First stop band of a dielectric stack of two layers

An infinite stack of period 1 has thicknesses d = 0.5 and 0.5 and permittivities ε = 1 and 16. Let ν be the period over the vacuum wavelength, and λ = (2πν)². At normal incidence −(p u′)′ = λ w u, with p = 1 and w = ε. Bound the edges ν₁ and ν₂ of the first gap.

Bounds are rounded outwards (lower ones down, upper ones up). Percentages come from the printed numbers, and those after “at least” are rounded down.

The edges are the two lowest antiperiodic eigenvalues λⱼ = 1/xⱼ, and by Hadamard's theorem the period's transfer matrix has (2 + tr T)/4 = Π(1 − λxⱼ). A layer with r = d/p, m = wd and φ² = λrm multiplies (u, pu′) by [[cos φ, r sin φ/φ], [−λm sin φ/φ, cos φ]]. The running product T is a power series with exact rational coefficients, shown here cut short and rounded:

through layer | r | m | T₁₁ | T₁₂ | T₂₁ | T₂₂
1 | 0.5 | 0.5 | 1 − 0.125λ + 0.0026042λ² | 0.5 − 0.020833λ | −0.5λ + 0.020833λ² | 1 − 0.125λ + 0.0026042λ²
2 | 0.5 | 8 | 1 − 2.375λ + 1.0964λ² | 1 − 1.4167λ | −8.5λ + 7.3542λ² | 1 − 6.125λ + 3.7526λ²

The full, unrounded product has
(2 + tr T)/4 ≈ 1 − 2.125 λ + 1.21224 λ² − 0.260460 λ³ + 0.0293870 λ⁴ − 0.00204871 λ⁵ + …

The xⱼ are the Green's operator's eigenvalues, all positive, and Newton's identities give its traces sₙ = Σ xⱼⁿ:
s₁ = Σr Σm/4 = 1×8.5/4 = 2.125
s₂ ≈ 2.125 s₁ − 1.21224 × 2 ≈ 2.09115
s₃ ≈ 2.125 s₂ − 1.21224 s₁ + 0.260460 × 3 ≈ 2.64906
s₄ ≈ 2.125 s₃ − 1.21224 s₂ + 0.260460 s₁ − 0.0293870 × 4 ≈ 3.53021
s₅ ≈ 2.125 s₄ − 1.21224 s₃ + 0.260460 s₂ − 0.0293870 s₁ + 0.00204871 × 5 ≈ 4.78286

Since x₁ ≤ s₁, ν₁ ≥ 0.109 (Lyapunov, Krein). The ratio sₙ/sₙ₋₁ bounds x₁ from below, being a weighted mean of the xⱼ. Likewise the roots of (s₃ − xs₂)(s₅ − xs₄) = (s₄ − xs₃)² are Ritz values, and bound x₁ and x₂ from below. From these s₂ to s₅, x² − 1.7822x + 0.56954 ≈ 0, so x₁ ≥ 1.3649 and x₂ ≥ 0.417. Each leaves less of s₅ for the other: x₁⁵ + x₂⁵ ≤ s₅, with x₂ ≤ x₁, gives x₁ ≤ 1.3669 and x₂ ≤ 0.540. The exact traces confirm all four. Without rounding, in terms of ν = 1/(2π√x), and ending at other traces, against a true gap of about 0.09852 (uncertified, from the roots of 2 + tr T):

last trace | ν₁ | ν₂ | share of the gap proved
1 | ≥ 0.109 | ≥ 0.154 | none
2 | [0.132, 0.161] | ≥ 0.157 | none
3 | [0.1353, 0.1415] | ≥ 0.172 | 31.0%
4 | [0.1359, 0.1372] | [0.189, 0.343] | 52.6%
5 | [0.136133, 0.136227] | [0.217, 0.247] | 82.0%
6 | [0.1361551, 0.1361606] | [0.2305, 0.2365] | 95.8%
7 | [0.1361565, 0.1361569] | [0.2339, 0.2350] | 99.2%
8 | [0.1361566, 0.1361567] | [0.23453, 0.23474] | 99.9%
9 | [0.1361566, 0.1361567] | [0.234651, 0.234688] | 99.97%

Nine traces take 9 ms and forbid 0.1361567 < ν < 0.234651, a band 53% as wide as its central frequency. By their upper bounds, the two edges supply at least 64% and 21% of s₁, and 96% and 3.6% of s₃. The travel time is Σ√(rm) ≈ 0.500 + 2.00, so Bragg's condition gives ν ≈ 0.200, inside the gap.